Two bosons in a triple well, in one dimension

Two bosons (ħ = m = 1) move in the continuum on the whole line, in the potential v(x) = −2/cosh²(x + 2.5) − 2/cosh²(x) − 2/cosh²(x − 2.5). They have the Rydberg-dressed repulsion w(r) = 2/[1 + (r/2)⁶]. E is the lowest level, and E′ the second level.

Bounds, including those on v and orbital energies, are rounded outwards (lower ones down, upper ones up). Gaps come from the printed numbers.

Cutting the line at ±10 with Neumann conditions can only lower E, and v ≥ −0.001 outside. With one or two particles out there, their repulsion dropped and the rest bounded as below, the energy is at least −1.557 − 0.001 = −1.558 or −2 × 0.001 = −0.002. So a lower bound for |x| < 10 holds on the whole line, up to −1.558.

Inside the cuts, orbitals 1 to 5 have energies of at least −1.557, −1.350, −1.129, −0.375, −0.064. Dropping w gives E ≥ −2 × 1.557 = −3.114.

A preliminary trial state gives E ≤ −2.72. Bazley's inequality w ≥ P[P(w + c)⁻¹P]⁻¹P − c holds for any projection P and shift c > 0. If P keeps the orbital products with energy under the cutoff −2.72 + c, all others stay at or above −2.72, and a finite matrix gives the bound. For the orbitals (1,1) alone, ⟨w⟩ ≈ 1.299 would become 1/3.708 − 0.02 ≈ 0.250 at c = 0.02. The cutoff −2.7 keeps (1,1) and (1,2), where 1/(w + 0.02) ≈ [[3.708, 0], [0, 2.388]]. From unrounded entries and orbital energies, H becomes [[−2.864, 0], [0, −2.508]], which gives −2.864. The best trial state's main configurations in the first eight orbitals have these uncertified weights.
orbitals | energy | in that matrix's lowest state | in the best trial state
(2,2) | −2 × 1.350 = −2.700 | left out | 0.4152
(1,1) | −2 × 1.557 = −3.114 | 1.0000 | 0.3017
(1,3) | −1.557 − 1.129 = −2.686 | left out | 0.2672
(3,3) | −2 × 1.129 = −2.258 | left out | 0.0128
(1,5) | −1.557 − 0.064 = −1.621 | left out | 0.0009
(3,5) | −1.129 − 0.064 = −1.193 | left out | 0.0008
(4,4) | −2 × 0.375 = −0.750 | left out | 0.0003
all others | – | under 0.0005 | 0.0011

Rayleigh–Ritz with walls at ±10 gives upper bounds, and gaps are relative to w's effect, 0.389.
c | cutoff | Neumann states | lower | upper | gap | time
0.02 | −2.7 | 2 | −2.87 | −1.81 | 272% | 20 ms
0.7 | −2.02 | 6 | −2.731 | −2.717 | 3.6% | 20 ms
1.5 | −1.22 | 17 | −2.7265 | −2.7195 | 1.8% | 20 ms
3 | 0.28 | 55 | −2.72503 | −2.72412 | 0.23% | 30 ms
10 | 7.28 | 292 | −2.724838 | −2.724816 | 0.0057% | 80 ms
30 | 27.28 | 947 | −2.7248352 | −2.7248335 | 0.00044% | 0.89 s
So −2.7248352 ≤ E ≤ −2.7248335. Removing one particle leaves one particle in [−1.55683, −1.55682], costing 1.1680035 to 1.1680152.

The same method encloses the other states.
state | bound without w (inside the cuts) | main orbitals and weight | lower | upper | minus E
second level | −2.907 | (1,2), 49% | −2.2554767 | −2.2554746 | [0.4693568, 0.4693606]
third level | −2.700 | (3,3), 51% | −2.1055453 | −2.1055431 | [0.6192882, 0.6192921]

Other repulsions give:
w | E | E′ − E
0.2/[1 + (r/2)⁶] | [−2.99696, −2.99695] | [0.21484, 0.21486]
0.5/[1 + (r/2)⁶] | [−2.87889, −2.87888] | [0.24769, 0.24771]
1/[1 + (r/2)⁶] | [−2.79021, −2.79019] | [0.33319, 0.33322]
3/[1 + (r/2)⁶] | [−2.69097, −2.69096] | [0.55795, 0.55798]